A lower bound worked in full for H₃SiSiH₂⁻ with Si1–H1 and Si1–H2 at 3.1 Å, (4e, 4o)

The model geometry is Cs, with these bond lengths in Å: Si1–Si2 2.37; Si1–H1, Si1–H2 1.54; Si2–H3 1.52; Si2–H4, Si2–H5 1.52. Angles: H3–Si2–Si1 122°, H4–Si2–Si1 114°, H1–Si1–Si2 91°. Dihedrals: H3–Si2–Si1–H1 −47°, H4–Si2–Si1–H1 75°, H5–Si2–Si1–H1 −169°. From there Si1–H1 and Si1–H2 are set to 3.1 Å, the pieces moving rigidly. H is the Coulomb Hamiltonian of 4 electrons in the 4 natural orbitals of a ¹A′ CASSCF/cc-pVDZ solution, with 15 inner orbitals (12 a′, 3 a″) kept full.

Orbitals (Cs labels; main atomic weights):
1 (a″): σ(Si1–H1, Si1–H2); H1/H2 1s 62%, Si1 3p 35%
2 (a′): σ(Si1–H1, Si1–H2); H1/H2 1s 59%, Si1 3p 37%
3 (a′): σ*(Si1–H1, Si1–H2); Si1 3p 54%, H1/H2 1s 39%
4 (a″): σ*(Si1–H1, Si1–H2); Si1 3p 57%, H1/H2 1s 38%

With E_pq = Σ_σ a†_pσ a_qσ, and leaving out the constant energy of the nuclei and inner orbitals, H = Σ h_pq E_pq + ½ Σ (pq|rs)(E_pq E_rs − δ_qr E_ps). The integrals below, rounded to whole millihartrees (mEh), define this finite model, whose lower bounds say nothing about the continuum. Those not related to them by permutation symmetry are zero.
h₁₁ = −797, h₂₂ = −788, h₃₃ = −688, h₄₄ = −676, h₁₄ = −58, h₂₃ = 58
(11|11) = 264, (22|22) = 259, (33|33) = 278, (44|44) = 276, (11|22) = 257, (11|33) = 255, (11|44) = 259, (22|33) = 261, (22|44) = 251, (33|44) = 263
(12|12) = 100, (13|13) = 62, (14|14) = 85, (23|23) = 85, (24|24) = 59, (34|34) = 67
(11|14) = 32, (11|23) = −37, (12|13) = −69, (12|24) = 67, (12|34) = −79, (13|24) = −60, (13|34) = 54, (14|22) = 33, (14|23) = −77, (14|33) = 13, (22|23) = −27, (23|33) = −3, (23|44) = −10, (24|34) = −53

Enclose its lowest singlet energy E by a trial state and a certificate short enough to check.

Energy bounds are rounded outwards (lower ones down, upper ones up), and floors on eigenvalues and the certificate's constant are rounded down. Gaps come from the printed energies.

The determinant Φ with occupations |2200⟩ has E₀ = 2h₁₁ + 2h₂₂ + (11|11) + (22|22) + 4(11|22) − 2(12|12) = −1819. These orthogonal functions have its spin:
E₃₂²Φ/2, with coupling to Φ (23|23) = 85, lies −2h₂₂ + 2h₃₃ − (22|22) + (33|33) − 4(11|22) + 4(11|33) + 2(12|12) − 2(13|13) = 287 above it
E₃₁E₄₂Φ, with squared norm 4 and coupling to Φ 4(13|24) − 2(14|23) = −86
E₄₁²Φ/2, with coupling to Φ (14|14) = 85
E₃₁²E₄₂²Φ/4, with coupling to Φ 0
On Φ and these, H − E₀ has the lower triangle [0; 85, 287; −86, 312, 1474; 85, 0, 312, 312; 0, 85, −86, 85, 563]. The coefficients 1, −0.42, 0.19, −0.39, 0.13 give E ≤ −1819 − 127.7549/1.4898 ≤ −1904.75. Full CI, which is numerically exact, gives E ≤ −1941.313, so the correlation energy E₀ − E is 122.313 mEh.

On 4 electrons, H is a sum over pairs of K = (h + h′)/3 + v, where h and h′ act on the pair's two electrons and v is their repulsion. A singlet has on average 3 singlet and 3 triplet pairs. Each costs at least K's lowest eigenvalue for its spin (the D condition). The normalized pair 11 has 2×(−797)/3 + 264 = −267.3, and 12 has (−797 − 788)/3 + 257 ± 100. Here are K's blocks, as rounded lower triangles, each with a floor on its eigenvalues that was proved by exact elimination.
Singlet 11, 14, 22, 23, 33, 44: [−267.3; 17.9, −147.0; 100.0, 94.8, −266.3; −97.6, −139.0, −10.8, −146.0; 62.0, 76.4, 85.0, 23.1, −180.7; 85.0, −27.3, 59.0, −75.0, 67.0, −174.7] ≥ −425.7
Singlet 12, 13, 24, 34: [−171.3; −86.7, −178.0; 80.7, −156.0, −178.0; −137.0, 47.7, −43.7, −124.7] ≥ −334.2
Triplet 12, 13, 24, 34: [−371.3; 51.3, −302.0; 53.3, −2.0, −296.0; 17.0, 60.3, 62.3, −258.7] ≥ −426.1
Triplet 14, 23: [−317.0; −19.0, −316.0] ≥ −335.6
So E ≥ −3×425.7 − 3×426.1 = −2555.4, a gap of 502% of the correlation energy.

Holes give the Q condition. The full shell has the Fock elements F₁₁ = −797 + 264 + 2×257 − 100 + 2×255 − 62 + 2×259 − 85 = 762, F₂₂ = −788 + 259 + 2×257 − 100 + 2×261 − 85 + 2×251 − 59 = 765, F₃₃ = −688 + 278 + 2×255 − 62 + 2×261 − 85 + 2×263 − 67 = 934, F₄₄ = −676 + 276 + 2×259 − 85 + 2×251 − 59 + 2×263 − 67 = 935, F₁₄ = −55 and F₂₃ = 56, and the energy tr(h + F) = 447. Its 4 holes have −F for h and the same repulsion, and form 3 singlet and 3 triplet pairs.
Singlet 11, 14, 22, 23, 33, 44: [−244.0; 71.2, −221.7; 100.0, 94.8, −251.0; −97.6, −139.0, −64.6, −220.3; 62.0, 76.4, 85.0, −30.6, −344.7; 85.0, 25.9, 59.0, −75.0, 67.0, −347.3] ≥ −441.5
Singlet 12, 13, 24, 34: [−152.0; −124.7, −248.3; 118.3, −156.0, −256.7; −137.0, 85.3, −81.7, −293.0] ≥ −408.6
Triplet 12, 13, 24, 34: [−352.0; 13.3, −372.3; 15.7, −2.0, −374.7; 17.0, 22.7, 24.3, −427.0] ≥ −443.8
Triplet 14, 23: [−391.7; −19.0, −390.3] ≥ −410.1
So E ≥ 447 − 3×441.5 − 3×443.8 = −2208.9, a gap of 219%.

Subtracting squares first does better. Let γ_pq = ⟨E_pq⟩ and Γ_pq,rs = Σ_στ ⟨a†_pσ a†_qτ a_sτ a_rσ⟩ = Γ_qp,sr = Γ_rs,pq in a real state, so that ⟨H⟩ = Σ h_pq γ_pq + ½ Σ (pr|qs) Γ_pq,rs. ‖B‖² is ⟨B†B⟩ summed over any spin components, P†_pq = a†_p↑a†_q↓ + a†_q↑a†_p↓ (one term if p = q), and σ_pq = a†_p σ a_q with Pauli's matrices.
s₁ = ‖P†₁₂ − 0.74P†₁₃ + 0.72P†₂₄ − 0.53P†₃₄‖² = 4.6938 − 1.5476γ₁₁ − 1.5184γ₂₂ − 0.8285γ₃₃ − 0.7993γ₄₄ − 2.2244γ₁₄ + 2.2432γ₂₃ + Γ₁₂,₁₂ + Γ₁₂,₂₁ + 0.5476Γ₁₃,₁₃ + 0.5476Γ₁₃,₃₁ + 0.5184Γ₂₄,₂₄ + 0.5184Γ₂₄,₄₂ + 0.2809Γ₃₄,₃₄ + 0.2809Γ₃₄,₄₃ − 1.48Γ₁₂,₁₃ + 1.44Γ₁₂,₂₄ − 1.48Γ₁₂,₃₁ − 1.06Γ₁₂,₃₄ + 1.44Γ₁₂,₄₂ − 1.06Γ₁₂,₄₃ − 1.0656Γ₁₃,₂₄ + 0.7844Γ₁₃,₃₄ − 1.0656Γ₁₃,₄₂ + 0.7844Γ₁₃,₄₃ − 0.7632Γ₂₄,₃₄ − 0.7632Γ₂₄,₄₃
s₂ = ‖P†₂₂ + 0.96P†₁₁ + 0.46P†₃₃ + 0.45P†₄₄‖² = 2.3357 − 0.9216γ₁₁ − γ₂₂ − 0.2116γ₃₃ − 0.2025γ₄₄ + 0.4608Γ₁₁,₁₁ + 0.5Γ₂₂,₂₂ + 0.1058Γ₃₃,₃₃ + 0.10125Γ₄₄,₄₄ + 0.96Γ₁₁,₂₂ + 0.4416Γ₁₁,₃₃ + 0.432Γ₁₁,₄₄ + 0.46Γ₂₂,₃₃ + 0.45Γ₂₂,₄₄ + 0.207Γ₃₃,₄₄
s₃ = ‖P†₁₁ − 0.8P†₂₃ + 0.74P†₁₄ + 0.32P†₄₄‖² = 3.4776 − 1.5476γ₁₁ − 0.64γ₂₂ − 0.64γ₃₃ − 0.65γ₄₄ − 1.9536γ₁₄ + 0.5Γ₁₁,₁₁ + 0.5476Γ₁₄,₁₄ + 0.5476Γ₁₄,₄₁ + 0.64Γ₂₃,₂₃ + 0.64Γ₂₃,₃₂ + 0.0512Γ₄₄,₄₄ + 1.48Γ₁₁,₁₄ − 1.6Γ₁₁,₂₃ + 0.32Γ₁₁,₄₄ − 1.184Γ₁₄,₂₃ − 1.184Γ₁₄,₃₂ + 0.4736Γ₁₄,₄₄ − 0.512Γ₂₃,₄₄
s₄ = ‖P†₂₂ − 0.79P†₂₃ + 0.69P†₁₄ + 0.32P†₃₃‖² = 3.3028 − 0.4761γ₁₁ − 1.6241γ₂₂ − 0.7265γ₃₃ − 0.4761γ₄₄ + 2.0856γ₂₃ + 0.4761Γ₁₄,₁₄ + 0.4761Γ₁₄,₄₁ + 0.5Γ₂₂,₂₂ + 0.6241Γ₂₃,₂₃ + 0.6241Γ₂₃,₃₂ + 0.0512Γ₃₃,₃₃ + 1.38Γ₁₄,₂₂ − 1.0902Γ₁₄,₂₃ − 1.0902Γ₁₄,₃₂ + 0.4416Γ₁₄,₃₃ − 1.58Γ₂₂,₂₃ + 0.32Γ₂₂,₃₃ − 0.5056Γ₂₃,₃₃
s₅ = ‖E₁₄ − 0.84E₂₃ − 0.56E₃₂ + 0.52E₄₁‖² = 0.2704γ₁₁ + 0.3136γ₂₂ + 0.7056γ₃₃ + γ₄₄ + 1.2704Γ₁₄,₄₁ + 1.0192Γ₂₃,₃₂ + 1.04Γ₁₁,₄₄ − 1.9936Γ₁₂,₄₃ − 2.2624Γ₁₃,₄₂ + 0.9408Γ₂₂,₃₃
s₆ = ‖E₁₂ − 0.74E₃₄ + 0.73E₂₄ − 0.64E₄₃‖² = γ₂₂ + 0.4096γ₃₃ + 1.0805γ₄₄ + Γ₁₂,₂₁ + 0.5329Γ₂₄,₄₂ + 0.9572Γ₃₄,₄₃ − 1.28Γ₁₃,₂₄ + 1.46Γ₁₄,₂₂ − 1.48Γ₁₄,₂₃ − 0.9344Γ₂₃,₄₄ − 1.0804Γ₂₄,₄₃ + 0.9472Γ₃₃,₄₄
s₇ = ‖σ₂₂ + 0.82σ₁₁‖² = 2.0172γ₁₁ + 3γ₂₂ − 2.0172Γ₁₁,₁₁ − 1.64Γ₁₂,₁₂ − 3.28Γ₁₂,₂₁ − 3Γ₂₂,₂₂
s₈ = ‖P†₂₂ + 0.8P†₁₁ − 0.73P†₂₃ + 0.48P†₄₄‖² = 2.9362 − 0.64γ₁₁ − 1.5329γ₂₂ − 0.5329γ₃₃ − 0.2304γ₄₄ + 1.46γ₂₃ + 0.32Γ₁₁,₁₁ + 0.5Γ₂₂,₂₂ + 0.5329Γ₂₃,₂₃ + 0.5329Γ₂₃,₃₂ + 0.1152Γ₄₄,₄₄ + 0.8Γ₁₁,₂₂ − 1.168Γ₁₁,₂₃ + 0.384Γ₁₁,₄₄ − 1.46Γ₂₂,₂₃ + 0.48Γ₂₂,₄₄ − 0.7008Γ₂₃,₄₄
s₉ = ‖P†₁₁ + 0.81P†₂₂ + 0.65P†₁₄ + 0.57P†₃₃‖² = 2.826 − 1.4225γ₁₁ − 0.6561γ₂₂ − 0.3249γ₃₃ − 0.4225γ₄₄ − 1.3γ₁₄ + 0.5Γ₁₁,₁₁ + 0.4225Γ₁₄,₁₄ + 0.4225Γ₁₄,₄₁ + 0.32805Γ₂₂,₂₂ + 0.16245Γ₃₃,₃₃ + 1.3Γ₁₁,₁₄ + 0.81Γ₁₁,₂₂ + 0.57Γ₁₁,₃₃ + 1.053Γ₁₄,₂₂ + 0.741Γ₁₄,₃₃ + 0.4617Γ₂₂,₃₃
s₁₀ = ‖P†₁₃ + 0.91P†₁₂ − 0.4P†₂₄ − 0.23P†₃₄‖² = 4.082 − 1.8281γ₁₁ − 0.9881γ₂₂ − 1.0529γ₃₃ − 0.2129γ₄₄ + 1.188γ₁₄ − 2.004γ₂₃ + 0.8281Γ₁₂,₁₂ + 0.8281Γ₁₂,₂₁ + Γ₁₃,₁₃ + Γ₁₃,₃₁ + 0.16Γ₂₄,₂₄ + 0.16Γ₂₄,₄₂ + 0.0529Γ₃₄,₃₄ + 0.0529Γ₃₄,₄₃ + 1.82Γ₁₂,₁₃ − 0.728Γ₁₂,₂₄ + 1.82Γ₁₂,₃₁ − 0.4186Γ₁₂,₃₄ − 0.728Γ₁₂,₄₂ − 0.4186Γ₁₂,₄₃ − 0.8Γ₁₃,₂₄ − 0.46Γ₁₃,₃₄ − 0.8Γ₁₃,₄₂ − 0.46Γ₁₃,₄₃ + 0.184Γ₂₄,₃₄ + 0.184Γ₂₄,₄₃

In ⟨H⟩ − 95.6s₁ − 46.5s₂ − 47s₃ − 27s₄ − 16s₅ − 25s₆ − 6.5s₇ − 30s₈ − 19s₉ − 6.7s₁₀, these coefficients change:
constant: −4.6938×95.6 − 2.3357×46.5 − 3.4776×47 − 3.3028×27 − 2.9362×30 − 2.826×19 − 4.082×6.7 ≥ −979.09
γ₁₁: −797 + 1.5476×95.6 + 0.9216×46.5 + 1.5476×47 + 0.4761×27 − 0.2704×16 − 2.0172×6.5 + 0.64×30 + 1.4225×19 + 1.8281×6.7 ≈ −479.57
γ₂₂: −788 + 1.5184×95.6 + 46.5 + 0.64×47 + 1.6241×27 − 0.3136×16 − 25 − 3×6.5 + 1.5329×30 + 0.6561×19 + 0.9881×6.7 ≈ −506.85
γ₃₃: −688 + 0.8285×95.6 + 0.2116×46.5 + 0.64×47 + 0.7265×27 − 0.7056×16 − 0.4096×25 + 0.5329×30 + 0.3249×19 + 1.0529×6.7 ≈ −541.58
γ₄₄: −676 + 0.7993×95.6 + 0.2025×46.5 + 0.65×47 + 0.4761×27 − 16 − 1.0805×25 + 0.2304×30 + 0.4225×19 + 0.2129×6.7 ≈ −573.41
γ₁₄: −116 + 2.2244×95.6 + 1.9536×47 + 1.3×19 − 1.188×6.7 ≈ 205.21
γ₂₃: 116 − 2.2432×95.6 − 2.0856×27 − 1.46×30 + 2.004×6.7 ≈ −185.13
Γ₁₁,₁₁: 132 − 0.4608×46.5 − 0.5×47 + 2.0172×6.5 − 0.32×30 − 0.5×19 ≈ 81.08
Γ₁₂,₁₂: 257 − 95.6 + 1.64×6.5 − 0.8281×6.7 ≈ 166.51
Γ₁₂,₂₁: 100 − 95.6 − 25 + 3.28×6.5 − 0.8281×6.7 ≈ −4.83
Γ₁₃,₁₃: 255 − 0.5476×95.6 − 6.7 ≈ 195.95
Γ₁₃,₃₁: 62 − 0.5476×95.6 − 6.7 ≈ 2.95
Γ₁₄,₁₄: 259 − 0.5476×47 − 0.4761×27 − 0.4225×19 ≈ 212.38
Γ₁₄,₄₁: 85 − 0.5476×47 − 0.4761×27 − 1.2704×16 − 0.4225×19 ≈ 18.05
Γ₂₂,₂₂: 129.5 − 0.5×46.5 − 0.5×27 + 3×6.5 − 0.5×30 − 0.32805×19 ≈ 91.02
Γ₂₃,₂₃: 261 − 0.64×47 − 0.6241×27 − 0.5329×30 ≈ 198.08
Γ₂₃,₃₂: 85 − 0.64×47 − 0.6241×27 − 1.0192×16 − 0.5329×30 ≈ 5.78
Γ₂₄,₂₄: 251 − 0.5184×95.6 − 0.16×6.7 ≈ 200.37
Γ₂₄,₄₂: 59 − 0.5184×95.6 − 0.5329×25 − 0.16×6.7 ≈ −4.95
Γ₃₃,₃₃: 139 − 0.1058×46.5 − 0.0512×27 − 0.16245×19 ≈ 129.61
Γ₃₄,₃₄: 263 − 0.2809×95.6 − 0.0529×6.7 ≈ 235.79
Γ₃₄,₄₃: 67 − 0.2809×95.6 − 0.9572×25 − 0.0529×6.7 ≈ 15.86
Γ₄₄,₄₄: 138 − 0.10125×46.5 − 0.0512×47 − 0.1152×30 ≈ 127.43
Γ₁₁,₁₄: 64 − 1.48×47 − 1.3×19 = −30.26
Γ₁₁,₂₂: 100 − 0.96×46.5 − 0.8×30 − 0.81×19 = 15.97
Γ₁₁,₂₃: −138 + 1.6×47 + 1.168×30 = −27.76
Γ₁₁,₃₃: 62 − 0.4416×46.5 − 0.57×19 ≈ 30.64
Γ₁₁,₄₄: 85 − 0.432×46.5 − 0.32×47 − 1.04×16 − 0.384×30 ≈ 21.71
Γ₁₂,₁₃: −74 + 1.48×95.6 − 1.82×6.7 ≈ 55.29
Γ₁₂,₂₄: 134 − 1.44×95.6 + 0.728×6.7 ≈ 1.21
Γ₁₂,₃₁: −138 + 1.48×95.6 − 1.82×6.7 ≈ −8.71
Γ₁₂,₃₄: −120 + 1.06×95.6 + 0.4186×6.7 ≈ −15.86
Γ₁₂,₄₂: 66 − 1.44×95.6 + 0.728×6.7 ≈ −66.79
Γ₁₂,₄₃: −154 + 1.06×95.6 + 1.9936×16 + 0.4186×6.7 ≈ −17.96
Γ₁₃,₂₄: −158 + 1.0656×95.6 + 1.28×25 + 0.8×6.7 ≈ −18.77
Γ₁₃,₃₄: 108 − 0.7844×95.6 + 0.46×6.7 ≈ 36.09
Γ₁₃,₄₂: −154 + 1.0656×95.6 + 2.2624×16 + 0.8×6.7 ≈ −10.57
Γ₁₃,₄₃: 26 − 0.7844×95.6 + 0.46×6.7 ≈ −45.91
Γ₁₄,₂₂: 134 − 1.38×27 − 1.46×25 − 1.053×19 ≈ 40.23
Γ₁₄,₂₃: −158 + 1.184×47 + 1.0902×27 + 1.48×25 ≈ −35.92
Γ₁₄,₃₂: −120 + 1.184×47 + 1.0902×27 ≈ −34.92
Γ₁₄,₃₃: 108 − 0.4416×27 − 0.741×19 ≈ 82
Γ₁₄,₄₄: −0.4736×47 ≈ −22.26
Γ₂₂,₂₃: −54 + 1.58×27 + 1.46×30 = 32.46
Γ₂₂,₃₃: 85 − 0.46×46.5 − 0.32×27 − 0.9408×16 − 0.4617×19 ≈ 31.14
Γ₂₂,₄₄: 59 − 0.45×46.5 − 0.48×30 ≈ 23.68
Γ₂₃,₃₃: −6 + 0.5056×27 ≈ 7.65
Γ₂₃,₄₄: −106 + 0.512×47 + 0.9344×25 + 0.7008×30 ≈ −37.55
Γ₂₄,₃₄: −20 + 0.7632×95.6 − 0.184×6.7 ≈ 51.73
Γ₂₄,₄₃: −106 + 0.7632×95.6 + 1.0804×25 − 0.184×6.7 ≈ −7.26
Γ₃₃,₄₄: 67 − 0.207×46.5 − 0.9472×25 ≈ 33.69
Sharing each, unrounded, among its equal moments gives new integrals, and a new K.
Singlet 11, 14, 22, 23, 33, 44: [−157.54; 26.97, −120.56; 15.97, 28.45, −155.87; −19.63, −35.42, −20.68, −145.62; 30.64, 57.98, 31.14, −38.23, −101.83; 21.71, 32.63, 23.68, −26.55, 33.69, −127.42] ≥ −172.83
Singlet 12, 13, 24, 34: [−167.12; −7.56, −141.48; 1.42, −14.67, −164.67; −16.91, 29.30, −8.62, −120.01] ≥ −172.84
Triplet 12, 13, 24, 34: [−157.47; 1.14, −147.38; −0.20, −4.10, −154.77; 1.05, 6.80, −1.36, −151.73] ≥ −157.68
Triplet 14, 23: [−156.67; −0.50, −157.17] ≥ −157.48
So E ≥ −979.09 − 3×172.84 − 3×157.68 = −1970.65, a gap of 24%, and with the short trial state −1970.65 ≤ E ≤ −1904.75.

What each square buys, with the weights optimized afresh each time:
square | E ≥ with those up to it | E ≥ with all but it
s₁ | −2146 | −2215
s₂ | −2064.0 | −1998.0
s₃ | −2052.9 | −2021.6
s₄ | −2040.8 | −1999.4
s₅ | −2035.3 | −2020.1
s₆ | −2029.5 | −2023.8
s₇ | −2010.5 | −2004.3
s₈ | −1992.4 | −2000.5
s₉ | −1975.7 | −1990.1
s₁₀ | −1969.9 | −1975.7

A semidefinite program over all squares of aa, a†a† and a†a (DQG) certifies −1943.37 (a gap of 1.7%, in 0.02 s). Adding T1 and T2′, the sums of two squares of cubic operators whose three-electron terms cancel, gives −1941.434 (a gap of 0.099%, in 0.05 s).